Density-matrix bounds for HBeSiH₃ as its Si–H bonds stretch, (6e, 6o)

The model geometry is C3v, with these bond lengths in Å: Be–Si 2.19; Be–H1 1.35; Si–H2, Si–H3, Si–H4 1.50. Angles: Si–Be–H1 180°, H2–Si–Be 112°. From there Si–H2, Si–H3 and Si–H4 are set to r = 1.3, 1.5, 1.8, 2.2, 2.5, 3 and 3.8 Å, the pieces moving rigidly. At each point H is the Coulomb Hamiltonian of 6 electrons in the 6 natural orbitals of a ¹A′ CASSCF/cc-pVDZ solution, with 8 inner orbitals (7 a′, 1 a″) kept full. This finite model is defined by its integrals in double precision, and its lower bounds say nothing about the continuum.

Orbitals at 1.5 Å (Cs labels; main atomic weights):
1 (a′): σ(Si–H); H2/H3/H4 1s 49%, Si 3s 25%
2 (a′): σ(Si–H3); Si 3p 42%, H3 1s 38%
3 (a″): σ(Si–H2, Si–H4); H2/H4 1s 57%, Si 3p 42%
4 (a′): σ*(Si–H); H2/H3/H4 1s 47%, Si 3s 36%
5 (a′): σ*(Si–H3); Si 3p 54%, H3 1s 27%
6 (a″): σ*(Si–H2, Si–H4); Si 3p 54%, H2/H4 1s 41%

E(r) is H's lowest singlet eigenvalue, in millihartree (mEh) from −305.864 hartree. The correlation energy will mean its depth below the restricted Hartree–Fock solution of H that is reached from Φ, the closed-shell determinant of these orbitals with most weight in that state. How do the lower bounds hold up along this path, and do MP2 or coupled cluster fall below them?

Energy bounds are rounded outwards (lower ones down, upper ones up), and MP2, CCSD and CCSD(T) energies towards E. The bounds' gaps, and the percentages that follow, come from the printed numbers.

⟨H⟩ is linear in the one- and two-electron density matrices (the moments), so its minimum under conditions that every state obeys is a lower bound, here certified in interval arithmetic. The minimizing moments are called the optimum. With annihilators a, occupations n = a†a and their total N, ⟨B†B⟩ ≥ 0 for any linear combination B of monomials aa (D), a†a† (Q) or a†a (G). For aaa (T1) or a†aa (T2), the three-electron terms cancel in ⟨B†B + BB†⟩ ≥ 0. The moments are spin-invariant, and obey the sum rules ⟨X(N − 6)⟩ = ⟨XS_z⟩ = 0 for X = 1 or a†a.

Full CI gives the trial state Ψ (¹A′), which is numerically exact, so the gaps below are the lower bounds' own slack.
r | natural occupations | weight of Φ | correlation energy | E ≤
1.3 Å | 1.99 1.98 1.98 0.01 0.01 0.01 | 0.98 | 34.6 | 16.856
1.5 Å | 1.98 1.98 1.98 0.03 0.02 0.02 | 0.97 | 42.1 | −42.571
1.8 Å | 1.96 1.95 1.95 0.06 0.04 0.04 | 0.94 | 61.8 | 3.637
2.2 Å | 1.91 1.87 1.87 0.16 0.09 0.09 | 0.84 | 103 | 122.911
2.5 Å | 1.83 1.76 1.76 0.29 0.18 0.18 | 0.71 | 147 | 198.217
3 Å | 1.60 1.49 1.49 0.59 0.41 0.41 | 0.44 | 244 | 270.506
3.8 Å | 1.17 1.17 1.13 0.88 0.82 0.82 | 0.14 | 383 | 297.918

Lower bounds, with each gap as a share of the correlation energy:
r | DQ | DQG | DQG+T1 | DQG+T1+T2
1.3 Å | −18.0 (101%) | 13.82 (8.8%) | 16.690 (0.48%) | 16.849 (0.020%)
1.5 Å | −67.2 (59%) | −44.74 (5.2%) | −42.740 (0.40%) | −42.577 (0.014%)
1.8 Å | −41.0 (72%) | 1.19 (4.0%) | 3.357 (0.45%) | 3.622 (0.024%)
2.2 Å | 33.9 (86%) | 119.22 (3.6%) | 122.206 (0.68%) | 122.843 (0.066%)
2.5 Å | 25.9 (117%) | 192.82 (3.7%) | 197.022 (0.81%) | 198.058 (0.11%)
3 Å | −41 (128%) | 262.65 (3.2%) | 268.868 (0.67%) | 270.072 (0.18%)
3.8 Å | −107 (106%) | 295.06 (0.75%) | 297.632 (0.075%) | 297.830 (0.023%)
mean seconds | 0.04 | 0.08 | 0.1 | 0.6

Next is the DQG optimum, uncertified. An eigenvalue is the least value of a condition's mean square over B with coefficients of norm 1 (– if above −10⁻⁵).
r | DQG gap | largest difference from Ψ's occupations | T1 eigenvalue | T2 eigenvalue | gap closed by T1
1.3 Å | 3.036 | 0.0032 | −0.0022 | −0.0031 | 95%
1.5 Å | 2.169 | 0.0027 | −0.0029 | −0.0047 | 92%
1.8 Å | 2.447 | 0.0036 | −0.0057 | −0.0091 | 89%
2.2 Å | 3.691 | 0.0087 | −0.015 | −0.024 | 81%
2.5 Å | 5.397 | 0.018 | −0.030 | −0.049 | 78%
3 Å | 7.856 | 0.047 | −0.066 | −0.12 | 79%
3.8 Å | 2.858 | 0.062 | −0.089 | −0.16 | 90%

At 1.5 Å, Ψ has the leading weights |222000⟩ 0.969, |112110⟩ 0.0044, |121101⟩ 0.0044 (digits are occupations of that point's natural orbitals, in order). The DQG optimum violates T2, for example on orbitals 4 [σ*(Si–H)], 5 [σ*(Si–H3)] and 6 [σ*(Si–H2, Si–H4)]. Take B₁ = a†₄↓a₆↑a₅↑ and B₂ = a†₅↓a₆↑a₄↑ (braces are anticommutators).
rounded mean of | Ψ | DQG
{B₁†, B₁} = (1−n₄↓)n₅↑n₆↑ + n₄↓(1−n₅↑)(1−n₆↑) = n₄↓ − n₄↓n₅↑ − n₄↓n₆↑ + n₅↑n₆↑ | 0.0055 | 0.0048
{B₂†, B₂} = n₄↑(1−n₅↓)n₆↑ + (1−n₄↑)n₅↓(1−n₆↑) | 0.0046 | 0.0042
{B₁†, B₂} = −[n₆↑ + (1−n₆↑)]a†₅↑a†₅↓a₄↓a₄↑ = −a†₅↑a†₅↓a₄↓a₄↑ | −0.0042 | −0.0051
In the last column the cross term's size exceeds the Cauchy–Schwarz limit √(0.0048×0.0042) = 0.0045. For B = B₁ + B₂, ⟨B†B + BB†⟩ = 0.0048 + 0.0042 − 2×0.0051 = −0.0012, against 0.0017 in Ψ. Alone, this 2×2 block gains next to nothing.

That optimum also violates T1, for example on orbitals 2 [σ(Si–H3)], 4 [σ*(Si–H)] and 5 [σ*(Si–H3)]. Take B₁ = a₄↓a₄↑a₂↑ and B₂ = a₅↓a₅↑a₂↑.
rounded mean of | Ψ | DQG
{B₁†, B₁} = n₂↑n₄↑n₄↓ + (1−n₂↑)(1−n₄↑)(1−n₄↓) = 1 − n₂↑ − n₄↑ − n₄↓ + n₂↑n₄↑ + n₂↑n₄↓ + n₄↑n₄↓ | 0.0085 | 0.0076
{B₂†, B₂} = n₂↑n₅↑n₅↓ + (1−n₂↑)(1−n₅↑)(1−n₅↓) | 0.0046 | 0.0027
{B₁†, B₂} = [n₂↑ + (1−n₂↑)]a†₄↑a†₄↓a₅↓a₅↑ = a†₄↑a†₄↓a₅↓a₅↑ | 0.0042 | 0.0051
In the last column the cross term's size exceeds the Cauchy–Schwarz limit √(0.0076×0.0027) = 0.0045. For B = B₁ − 2B₂, ⟨B†B + BB†⟩ = 0.0076 + 4×0.0027 − 4×0.0051 = −0.0020, against 0.0101 in Ψ. Alone, this 2×2 block gains next to nothing.

At 3 Å, where the DQG gap is largest in mEh, Ψ has the leading weights |222000⟩ 0.436, |112110⟩ 0.074, |121101⟩ 0.074. The DQG optimum violates T2, for example on orbitals 3 [σ(Si–H2, Si–H4)], 4 [σ*(Si–H)], 5 [σ*(Si–H3)] and 6 [σ*(Si–H2, Si–H4)]. Take B₁ = a†₃↓a₆↑a₄↑, B₂ = a†₄↓a₆↑a₃↑ and B₃ = a†₅↓a₆↑a₃↑.
rounded mean of | Ψ | DQG
{B₁†, B₁} = (1−n₃↓)n₄↑n₆↑ + n₃↓(1−n₄↑)(1−n₆↑) = n₃↓ − n₃↓n₄↑ − n₃↓n₆↑ + n₄↑n₆↑ | 0.589 | 0.592
{B₂†, B₂} = n₃↑(1−n₄↓)n₆↑ + (1−n₃↑)n₄↓(1−n₆↑) | 0.070 | 0.033
{B₃†, B₃} = n₃↑(1−n₅↓)n₆↑ + (1−n₃↑)n₅↓(1−n₆↑) | 0.059 | 0.017
{B₁†, B₂} = −[n₆↑ + (1−n₆↑)]a†₄↑a†₄↓a₃↓a₃↑ = −a†₄↑a†₄↓a₃↓a₃↑ | 0.142 | 0.134
{B₁†, B₃} = −[n₆↑ + (1−n₆↑)]a†₄↑a†₅↓a₃↓a₃↑ = −a†₄↑a†₅↓a₃↓a₃↑ | −0.078 | −0.076
{B₂†, B₃} = −[n₃↑n₆↑ − (1−n₃↑)(1−n₆↑)]a†₅↓a₄↓ = (1 − n₃↑ − n₆↑)a†₅↓a₄↓ | 0.000 | 0.009
For B = B₁ − 2B₂ + 2B₃, the last column gives ⟨B†B + BB†⟩ = 0.592 + 4×0.033 + 4×0.017 − 4×0.134 − 4×0.076 − 8×0.009 = −0.120, against 0.225 in Ψ. Alone, this 3×3 block gives E ≥ 262.74, closing 1.1% of the gap.

That optimum also violates T1, for example on orbitals 2 [σ(Si–H3)], 4 [σ*(Si–H)] and 5 [σ*(Si–H3)]. Take B₁ = a₅↑a₄↓a₄↑ and B₂ = a₅↑a₂↓a₂↑.
rounded mean of | Ψ | DQG
{B₁†, B₁} = n₄↑n₄↓n₅↑ + (1−n₄↑)(1−n₄↓)(1−n₅↑) = 1 − n₄↑ − n₄↓ − n₅↑ + n₄↑n₄↓ + n₄↑n₅↑ + n₄↓n₅↑ | 0.541 | 0.517
{B₂†, B₂} = n₂↑n₂↓n₅↑ + (1−n₂↑)(1−n₂↓)(1−n₅↑) | 0.061 | 0.016
{B₁†, B₂} = [n₅↑ + (1−n₅↑)]a†₄↑a†₄↓a₂↓a₂↑ = a†₄↑a†₄↓a₂↓a₂↑ | −0.142 | −0.134
In the last column the cross term's size exceeds the Cauchy–Schwarz limit √(0.517×0.016) = 0.091. For B = B₁ + 3B₂, ⟨B†B + BB†⟩ = 0.517 + 9×0.016 − 6×0.134 = −0.143, against 0.238 in Ψ. Alone, this 2×2 block gives E ≥ 262.69, closing 0.5% of the gap.

At 3.8 Å, Ψ has the leading weights |222000⟩ 0.136, |121110⟩ 0.10, |211101⟩ 0.10. The DQG optimum violates T2, for example on orbitals 1 [σ(Si–H3)], 2 [σ(Si–H2, Si–H4)], 3 [σ(Be–Si, Si–H)] and 5 [σ*(Si–H3)]. Take B₁ = a†₁↓a₅↓a₃↑, B₂ = a†₂↓a₅↓a₂↑ and B₃ = a†₃↓a₅↓a₁↑.
rounded mean of | Ψ | DQG
{B₁†, B₁} = (1−n₁↓)n₃↑n₅↓ + n₁↓(1−n₃↑)(1−n₅↓) = n₁↓ − n₁↓n₃↑ − n₁↓n₅↓ + n₃↑n₅↓ | 0.354 | 0.295
{B₂†, B₂} = n₂↑(1−n₂↓)n₅↓ + (1−n₂↑)n₂↓(1−n₅↓) | 0.204 | 0.122
{B₃†, B₃} = n₁↑(1−n₃↓)n₅↓ + (1−n₁↑)n₃↓(1−n₅↓) | 0.049 | 0.019
{B₁†, B₂} = −[n₅↓ + (1−n₅↓)]a†₂↓a†₃↑a₂↑a₁↓ = −a†₂↓a†₃↑a₂↑a₁↓ | −0.011 | −0.057
{B₁†, B₃} = −[n₅↓ + (1−n₅↓)]a†₃↑a†₃↓a₁↓a₁↑ = −a†₃↑a†₃↓a₁↓a₁↑ | −0.020 | −0.078
{B₂†, B₃} = −[n₅↓ + (1−n₅↓)]a†₂↑a†₃↓a₂↓a₁↑ = −a†₂↑a†₃↓a₂↓a₁↑ | −0.011 | −0.057
For B = B₁ + B₂ + 2B₃, the last column gives ⟨B†B + BB†⟩ = 0.295 + 0.122 + 4×0.019 − 2×0.057 − 4×0.078 − 4×0.057 = −0.161, against 0.608 in Ψ. Alone, this 3×3 block, the better of two tried, gives E ≥ 295.14, closing 2.8% of the gap.

MP2, CCSD (iterated from the CISD amplitudes) and CCSD(T) are floating-point values for the same H, on the restricted Hartree–Fock solution that Φ relaxes to. A – means that the method was not run, the reference being too poor, or did not converge. A ? means that the printed bounds do not decide. Unmarked values lie above E.
r | HOMO–LUMO gap (hartree) | MP2 | CCSD | CCSD(T)
1.3 Å | 1.12 | 27.6 | 16.903 | 16.870
1.5 Å | 0.99 | −27.7 | −42.507 | −42.549
1.8 Å | 0.70 | 28.6 | 3.835 | 3.714
2.2 Å | 0.47 | 170.3 | 123.91 | 123.30
2.5 Å | 0.35 | 270.2 | 201.1 | 199.20
3 Å | 0.23 | 392.3 | 282.4 | 270.11 ?
3.8 Å | 0.12 | 432.8 | – | –
None of the values shown falls below a lower bound.

One point's lower bound and another's upper bound enclose E(3.8 Å) − E(1.5 Å), which the trial energies put at 340.489.
conditions | at least | at most | width over that
DQG | 295.06 − (−42.571) = 337.631 | 297.918 − (−44.74) = 342.658 | 1.5%
DQG+T1 | 297.632 − (−42.571) = 340.203 | 297.918 − (−42.740) = 340.658 | 0.13%
DQG+T1+T2 | 297.830 − (−42.571) = 340.401 | 297.918 − (−42.577) = 340.495 | 0.028%
DQG proves that 1.5 Å is the lowest of these points in this orbital space, whereas DQ cannot rule out 3.8 Å.